Josephson array at offset charge 1/2 on the stacked kagome lattice: moment bootstrap

On the infinite stacked kagome lattice (kagome layers directly above one another), each site has a phase θ and an integer charge n = −i∂/∂θ. A site has 4 in-plane bonds and 2 interlayer bonds. With ν = n − 1/2 and θ_ij = θ_i − θ_j,
H = ½ Σ ν_i² − 0.1 Σ_in-plane cos θ_ij − 0.025 Σ_interlayer cos θ_ij.
Bound the ground-state energy per site, e.

Bounds and proved ranges are rounded outwards (lower ends down, upper ends up). Gaps come from the rounded bounds.

A first lower bound is an uncertainty relation. Let C + iS = 0.1 Σ_in-plane exp i(θ − θ_j) + 0.025 Σ_interlayer exp i(θ − θ_j) around a site, so that C² + S² ≤ 0.2025. For A = ν − i(3/4)S, A†A ≥ 0 reads ν² ≥ ¾C − (9/16)S². A site's energy is at least ½ν² − ½C ≥ (9/32)C² − (1/8)C − 729/12800, so e ≥ −0.071. Using instead ν² ≥ 1/4 and C ≤ 0.45 gives −0.1.

Trial states give the upper bounds 0.0552 from a mean-field product with ⟨n⟩ = 0.50 and |⟨exp iθ⟩| = 0.61; 0.0525 from a product of clusters of 3 sites.

The bootstrap works with the moments of a large periodic lattice's ground state, which stays a ground state when averaged over the space group, complex conjugation, the global phase and (θ, ν) → (−θ, −ν). Let 1 be a neighbour of site 0 across an in-plane bond and 2 be a neighbour across an interlayer bond, with a prime for another such neighbour, and average over the choices. Products are Weyl-ordered. Then
e = ½⟨ν²⟩ − 0.2⟨cos(θ₀ − θ₁)⟩ − 0.025⟨cos(θ₀ − θ₂)⟩.
Minimizing this under constraints that the ground state obeys gives a lower bound. For any operators O, the matrix ⟨O†O′⟩ is positive (positivity), and ⟨[H, O]⟩ = 0 (stationarity). As no O can lower the energy, the matrix G(O, O′) = ½⟨O†[H, O′] + O′†[H, O]⟩ is positive too (stability). For example,
⟨[H, ν₀ exp i(θ₀ − θ₁)]⟩ = −0.05 − 0.15⟨cos(θ₁ − θ₁′)⟩ − 0.025⟨cos(θ₁ − θ₂)⟩ − ⟨ν₀ν₁ cos(θ₀ − θ₁)⟩ + ⟨ν₀² cos(θ₀ − θ₁)⟩ + 0.05⟨cos(2θ₀ − 2θ₁)⟩ + 0.15⟨cos(2θ₀ − θ₁ − θ₁′)⟩ + 0.025⟨cos(2θ₀ − θ₁ − θ₂)⟩ = 0
⟨[H, ν₀ exp i(θ₀ − θ₂)]⟩ = −0.0125 − 0.2⟨cos(θ₁ − θ₂)⟩ − 0.0125⟨cos(θ₂ − θ₂′)⟩ − ⟨ν₀ν₂ cos(θ₀ − θ₂)⟩ + ⟨ν₀² cos(θ₀ − θ₂)⟩ + 0.0125⟨cos(2θ₀ − 2θ₂)⟩ + 0.2⟨cos(2θ₀ − θ₁ − θ₂)⟩ + 0.0125⟨cos(2θ₀ − θ₂ − θ₂′)⟩ = 0
G(ν, ν) = 0.2⟨cos(θ₀ − θ₁)⟩ + 0.025⟨cos(θ₀ − θ₂)⟩
G(exp(iθ), exp(iθ)) = 1/2
G(ν exp(iθ), ν exp(iθ)) = 1/8 + (3/2)⟨ν²⟩ + 0.2⟨cos(θ₀ − θ₁)⟩ + 0.025⟨cos(θ₀ − θ₂)⟩
G(exp(iθ), ν exp(iθ)) = 1/4 + ⟨ν²⟩

The first rung is positivity for the operators 1, ν₀, and ν_j and exp ±iθ_0j for the 6 neighbours j of site 0. Later rungs add stationarity and stability, which grow with the moments in use, and these groups of operators (not counting any that the first rung has):
phases (25 operators): exp iθ within two steps
two-step (66 operators): exp iθ_ik for two-step paths ijk that contain site 0
doubles (12 operators): exp 2iθ_ij on bonds at site 0
kicks (38 operators): exp iθ_i times 1, ν_i, ν_j or exp iθ_ij on the same bonds
currents (24 operators): ν_i exp ±iθ_ij there
integers: ⟨O†N(N − 1)O′⟩ is positive for phase factors O, as N = n₀ or n₀ + n_j is a whole number
Each dual certificate is checked in interval arithmetic. Its residual is controlled by a priori bounds from ⟨ν²⟩ ≤ 0.71, which holds because e is at most the energy of n = 0.

Each row keeps the earlier constraints. Where there was a choice, the first column shows the gap that each candidate would leave, and the best was taken. Gaps to 0.0525 are relative to the best trial state's gain over the state n = 0, which is 1/8 − 0.0525 = 0.0725.
gap if added | added | moments | largest matrix | e ≥ | gap | seconds (other candidates excluded)
– | first rung | 20 | 20 | −0.0444 | 134% | 0.01
phases 134%, two-step 118%, doubles 117%, kicks 100%, currents 101%, integers 85%, stationarity 134%, stability 134% | integers | 126 | 20 | −0.0088 | 85% | 0.04
phases 85%, two-step 73%, doubles 66%, kicks 37%, currents 36%, stationarity 84%, stability 85% | currents | 140 | 44 | 0.0263 | 36% | 0.06
phases 29%, two-step 20%, doubles 32%, kicks 28%, stationarity 36%, stability 34% | two-step | 739 | 110 | 0.0377 | 20% | 0.8
phases 20%, doubles 20%, kicks 20%, stationarity 20%, stability 20% | doubles | 802 | 122 | 0.0377 | 20% | 0.9
phases 20%, kicks 20%, stationarity 20%, stability 20% | stability | 1162 | 122 | 0.0379 | 20% | 3
phases 20%, kicks 20%, stationarity 20% | stationarity | 1162 | 122 | 0.0381 | 20% | 5
phases 20%, kicks 20% | kicks | 1162 | 122 | 0.0382 | 20% | 5
– | phases | 1337 | 122 | 0.0382 | 20% | 4
The last rung has 96 stationarity equations. Its gap is 92% without integers, 25% without currents, 21% without two-step and still 20% without any one of stability, stationarity, doubles, kicks or phases.

Some optimal moments of the first and last rungs follow. They are uncertified, and quantities at an optimum use their unrounded values. Extremizing a moment on the last rung, with the energy held below the best trial state's, proves a range for it. A dash marks a first-rung moment that isn't in e, or a range that wasn't calculated.
moment | first rung | last rung | proved range
⟨ν²⟩ | 0.076 | 0.275 | 0.256 to 0.321
⟨cos(θ₀ − θ₁)⟩ | 0.37 | 0.45 | 0.33 to 0.49
⟨cos(θ₀ − θ₂)⟩ | 0.37 | 0.39 | −0.25 to 0.49
⟨ν₀ν₁⟩ | – | −0.050 | –
⟨cos(2θ₀ − 2θ₁)⟩ | – | 0.021 | –
At the last optimum, G(exp(iθ), ν exp(iθ))² ≤ G(exp(iθ), exp(iθ)) G(ν exp(iθ), ν exp(iθ)) reads 0.525² ≤ 0.500 × 0.636. In all, 0.0382 ≤ e ≤ 0.0525.

With integers, currents, two-step, doubles and stability added, at other Josephson couplings:
factor | e ≥ | trial state's e | ⟨ν²⟩
1/4 | 0.1058 | 0.1096 | 0.249 to 0.265
1/2 | 0.0849 | 0.0924 | 0.249 to 0.286
2 | −0.074 | −0.046 | 0.25 to 0.45
4 | −0.340 | −0.290 | 0.30 to 0.66